Choosing moments to bound the energy of a seven-site cluster with 13 bonds in the Hubbard model

The seven sites have one orbital each, and the 13 bonds are 1–2–…–7, 1–3, 1–4, 1–5, 1–6, 2–6, 2–7 and 3–6. The Hamiltonian is H = −t Σ hᵢⱼ + U Σ nᵢ↑nᵢ↓, where hᵢⱼ = Σσ (c†ᵢσ cⱼσ + h.c.) hops along a bond. Here t = −1 and U = 12, so energies are in units of |t|.

E₀ is the lowest energy of this finite lattice model with six electrons. Which of nine families of constraints raise a lower bound on it most?

Bounds are rounded outwards (lower ones down, upper ones up), and in the table of candidates, shares between 1.5% and 2% are rounded down. Unless stated otherwise, gaps and percentages come from the printed numbers.

The one-electron levels are −2.179, −1.627, −1, −0.593, 0.192, 1.252 and 3.956, so six free electrons close a shell below a gap of 0.407, at a total of −9.61. With the interaction, the best determinant found, with Sᶻ = 2, gives E₀ ≤ −4.0766, and a Lanczos vector of spin 0 over 1225 determinants gives E₀ ≤ −4.4586. Their difference, 0.3820, serves as the correlation energy.

A ground state makes the matrix ⟨A†B⟩ positive semidefinite for A, B in any list of operators, and has ⟨A†(Σnᵢ − 6)⟩ = 0, so the least ⟨H⟩ under these conditions is a lower bound. The first list has 1, cᵢσ, nᵢ, nᵢ↑nᵢ↓, cᵢ↑cᵢ↓, the spins Sᵢ and their adjoints. Averaging over spin rotations leaves 161 unknown moments, and the bound is −9.4064. No state has the optimal moments found. They make site 6 empty, single and double with probabilities p₀ = 0.000, p₁ = 1.000 and p₂ = 0.000, for which Cauchy–Schwarz limits √(⟨h₁₆⟩² + ⟨h₂₆⟩² + ⟨h₃₆⟩² + ⟨h₅₆⟩² + ⟨h₆₇⟩²) to √(8p₁)(√p₀ + √p₂) = 0.00, yet they have √(0.862² + 0.814² + 0.308² + 1.119² + 0.844²) = 1.86.

At site 4 the equations of motion are
  [c₄↑, H] = c₁↑ + c₃↑ + c₅↑ + 12n₄↓c₄↑,
  [n₄↓c₄↑, H] = 12n₄↓c₄↑ + (n₄↓c₁↑ − S⁻₄c₁↓ + c†₁↓c₄↑c₄↓) + (n₄↓c₃↑ − S⁻₄c₃↓ + c†₃↓c₄↑c₄↓) + (n₄↓c₅↑ − S⁻₄c₅↓ + c†₅↓c₄↑c₄↓).
They suggest some of these nine candidates, each taken together with adjoints, spin-rotated images and i ↔ j:
- Hubbard operators: nᵢ↓cᵢ↑ on the 7 sites
- spin-flip hops: c†ᵢ↑cⱼ↓ on the 13 bonds
- singlet pairs: cᵢ↑cⱼ↓ − cᵢ↓cⱼ↑ on the 13 bonds
- spin-dressed electrons: Sᶻᵢcⱼ↑ + S⁻ᵢcⱼ↓ on the 13 bonds
- pair-dressed holes: c†ⱼ↓cᵢ↑cᵢ↓ on the 13 bonds
- spin-3/2 operators: S⁺ᵢcⱼ↓ on the 13 bonds
- exchange operators: Sᵢ·Sⱼ on the 13 bonds
- distant spin dressings: Sᶻᵢcₖ↑ + S⁻ᵢcₖ↓ on the 7 pairs i, k two bonds apart
- two-site density matrices: ρ ⪰ 0 on the 13 bonds

Each round tries every candidate left. The table gives the share of the remaining gap that it closes, and the best is kept. A row ends when its family is kept. Nothing tried in round 6 reaches 2%, so we stop there. Figures for sets whose bounds aren't printed use unrounded values.

candidate | round 1 | round 2 | round 3 | round 4 | round 5 | round 6
Hubbard operators | 62%
spin-flip hops | 0% | 0% | <0.1% | 0% | 0% | 0%
singlet pairs | 23% | 0% | 0% | 0% | 1.9% | 1%
spin-dressed electrons | 0% | 68%
pair-dressed holes | 25% | 2% | 8% | 9%
spin-3/2 operators | 0% | 0% | 1.6% | 1% | 0.2% | 0.2%
exchange operators | 0% | 0% | 0.2% | 0.3% | 1% | 0.3%
distant spin dressings | 0% | 16% | 12%
two-site density matrices | 31% | 38% | 0.3% | 0.2% | 3%

round | added | moments | largest block | seconds for the kept set | E₀ ≥ | gap/correlation energy
1 | Hubbard operators | 224 | 14 | 0.05 | −6.3177 | 487%
2 | spin-dressed electrons | 709 | 40 | 0.4 | −5.0505 | 155%
3 | distant spin dressings | 1109 | 54 | 0.8 | −4.9823 | 137%
4 | pair-dressed holes | 1959 | 80 | 4.1 | −4.9365 | 125%
5 | two-site density matrices | 1959 | 80 | 4.2 | −4.9238 | 122%

The spin-dressed electrons work together with the Hubbard operators: they raise the bound by under 0.001 in round 1, but by 1.2672 in round 2. Once the spin-dressed electrons are in, the gain from two-site density matrices falls from 0.703 to 0.002. Leaving one family out of the final set multiplies its gap by 5.0 (Hubbard operators), 2.1 (spin-dressed electrons), 1.14 (distant spin dressings), 1.12 (pair-dressed holes) and 1.03 (two-site density matrices).

Here are some uncertified moments of the optima found, beside the trial state's. Spin correlations are left out where the energy needn't fix them yet.

moment | round 1 | round 2 | round 5 | trial state
⟨n₁⟩ | 0.850 | 0.825 | 0.819 | 0.814
⟨n₂⟩ | 0.832 | 0.844 | 0.840 | 0.807
⟨n₃⟩ | 0.902 | 0.845 | 0.846 | 0.833
⟨n₄⟩ | 0.832 | 0.871 | 0.877 | 0.911
⟨n₅⟩ | 0.877 | 0.867 | 0.872 | 0.887
⟨n₁↑n₁↓⟩ | 0.003 | 0.009 | 0.008 | 0.019
⟨n₂↑n₂↓⟩ | 0.007 | 0.011 | 0.011 | 0.010
⟨n₃↑n₃↓⟩ | 0.009 | 0.010 | 0.009 | 0.009
⟨n₄↑n₄↓⟩ | 0.008 | 0.011 | 0.010 | 0.009
⟨n₅↑n₅↓⟩ | 0.011 | 0.012 | 0.010 | 0.009
⟨h₁₂⟩ | −0.393 | −0.477 | −0.461 | −0.566
⟨h₁₃⟩ | −0.460 | −0.353 | −0.366 | −0.381
⟨h₁₄⟩ | −0.574 | −0.413 | −0.417 | −0.421
⟨h₁₅⟩ | −0.567 | −0.427 | −0.419 | −0.444
⟨h₁₆⟩ | −0.368 | −0.338 | −0.356 | −0.413
⟨S₁·S₂⟩ | – | −0.123 | −0.076 | −0.107
⟨S₁·S₃⟩ | – | 0.076 | 0.076 | 0.102
⟨S₁·S₄⟩ | – | −0.043 | −0.044 | −0.195
⟨S₁·S₅⟩ | – | −0.055 | −0.047 | −0.138

The mean occupations per one-electron orbital, each rounded on its own, are:

level | round 1 | round 2 | round 5 | trial state
−2.179 | 1.525 | 1.499 | 1.436 | 1.411
−1.627 | 1.343 | 1.351 | 1.324 | 1.369
−1.000 | 1.114 | 1.000 | 1.031 | 1.005
−0.593 | 1.086 | 1.021 | 1.056 | 0.979
0.192 | 0.791 | 0.624 | 0.641 | 0.612
1.252 | 0.140 | 0.378 | 0.374 | 0.427
3.956 | 0.0003 | 0.127 | 0.137 | 0.197

With the multipliers checked in interval arithmetic, the families kept give −4.9238 ≤ E₀ ≤ −4.4586. For other values of U, here is the bracket with the first list and Hubbard operators, and the share of it that one more family closes.

U | −8 | −2 | 1 | 2 | 4 | 8 | 16
E₀ ≤ | −27.286 | −13.066 | −8.235 | −7.258 | −6.050 | −4.936 | −4.205
E₀ ≥ | −28.284 | −13.397 | −8.527 | −7.924 | −7.232 | −6.605 | −6.156
spin-flip hops | 0% | 0% | 0% | 0% | 0% | 0% | 0%
singlet pairs | 0% | 0% | 0% | 0% | 0% | 0% | 0%
spin-dressed electrons | 15% | 41% | 69% | 60% | 63% | 67% | 68%
pair-dressed holes | 25% | 25% | 15% | 8% | 5% | 3% | 2%
spin-3/2 operators | 0% | 0% | 0% | 0% | 0% | 0% | 0%
exchange operators | 0% | 0% | 0% | 0% | 0% | 0% | 0%
distant spin dressings | 3% | 10% | 22% | 10% | 15% | 17% | 14%
two-site density matrices | 12% | 0.2% | 3% | 4% | 14% | 28% | 45%